Ground-state positivity for five Pauli strings on four qubits

Each site has a spin ½ with Pauli matrices X, Y, Z, and a string is a product of these. Without a trial state, bound ⟨O⟩ from below in every ground state, for
  (a) H = 2Z₃ + Z₁Z₄ + X₂Y₃ + 2X₃Y₄ − X₂Z₃Z₄
    O = −Z₁Z₄
  (b) H = −2Z₃ − 3Z₁Z₄ + 2X₂Y₃ − 2X₃Y₄ + X₂Z₃Z₄
    O = −X₂Y₃
  (c) H = −4Z₃ + 2Z₁Z₄ + X₂Y₃ + X₃Y₄ + 2X₂Z₃Z₄
    O = −Z₁Z₄

Lower bounds are rounded down. Percentages come from the rounded numbers as printed.

(a) No operator A can lower a ground state's energy E₀, so ⟨A†[H, A]⟩ = ⟨A†(H − E₀)A⟩ ≥ 0. Write Re for the Hermitian part. Squares have nonnegative means in any state. Take
  A₁ = 7Y₁ + 3iX₁Z₄
    [H, A₁] = −14iX₁Z₄ − 6Y₁ − 12X₁X₃X₄
    Re(A₁†[H, A₁]) = −84 − 116Z₁Z₄ − 36X₃Y₄
  A₂ = 10Y₁ + 5iX₁Z₄ + 9Y₁X₃Y₄
    A₂†A₂ = 206 + 100Z₁Z₄ + 180X₃Y₄
Let W = 5Re(A₁†[H, A₁]) + A₂†A₂, and compare it with O term by term:
operator | coefficient in W | in 480·O
Z₁Z₄ | 5·(−116) + 100 = −480 | −480
X₃Y₄ | 5·(−36) + 180 = 0 | 0
1 | 5·(−84) + 206 = −214 | 0
So 480·O = W + 214. As ⟨W⟩ ≥ 0, ⟨O⟩ ≥ 107/240 ≥ 0.4458.

Numerically (uncertified) the least mean is 0.841, of which the bound proves 53%.

(b) A commutator with H has mean 0 in any eigenstate. Take
  A₁ = 7X₂Z₃Z₄ − 3iX₃Z₄
    [H, A₁] = −12Y₃Z₄ + 28iX₃Z₄ − 12X₂Z₃Z₄ − 12X₄ + 6X₂Y₃
    Re(A₁†[H, A₁]) = −168 + 36Z₃ − 232X₂Y₃ + 36X₃Y₄ − 18X₂Z₃Z₄
  A₂ = 4 − 3Z₃ − 3X₃Y₄ − 2iX₃Z₄
    A₂†A₂ = 38 − 24Z₃ − 24X₃Y₄ − 12Y₃Z₄ − 12X₄
  i[H, X₃Z₄]/2 = 2Y₃Z₄ + 2X₂Z₃Z₄ + 2X₄ − X₂Y₃, whose mean is 0
Let W = 2Re(A₁†[H, A₁]) + 3A₂†A₂ + 18(i[H, X₃Z₄]/2):
operator | in W | in 482·O
X₂Y₃ | 2·(−232) + 18·(−1) = −482 | −482
Z₃ | 2·36 + 3·(−24) = 0 | 0
X₃Y₄ | 2·36 + 3·(−24) = 0 | 0
X₂Z₃Z₄ | 2·(−18) + 18·2 = 0 | 0
Y₃Z₄ | 3·(−12) + 18·2 = 0 | 0
X₄ | 3·(−12) + 18·2 = 0 | 0
1 | 2·(−168) + 3·38 = −222 | 0
So 482·O = W + 222. Thus ⟨O⟩ ≥ 111/241 ≥ 0.4605.

Numerically the least mean is 0.519, of which the bound proves 89%.

(c) Take
  A₁ = 7X₁ − 6iY₁Z₄
    [H, A₁] = 28iY₁Z₄ − 24X₁ + 12Y₁X₃X₄
    Re(A₁†[H, A₁]) = −336 − 340Z₁Z₄ − 72X₃Y₄
  A₂ = 9X₁ − 8iY₁Z₄ + 4X₁X₃Y₄
    A₂†A₂ = 161 + 144Z₁Z₄ + 72X₃Y₄
Let W = Re(A₁†[H, A₁]) + A₂†A₂:
operator | in W | in 196·O
Z₁Z₄ | −340 + 144 = −196 | −196
X₃Y₄ | −72 + 72 = 0 | 0
1 | −336 + 161 = −175 | 0
So 196·O = W + 175. Thus ⟨O⟩ ≥ 25/28 ≥ 0.8928.

Numerically the least mean is 0.987, of which the bound proves 90%.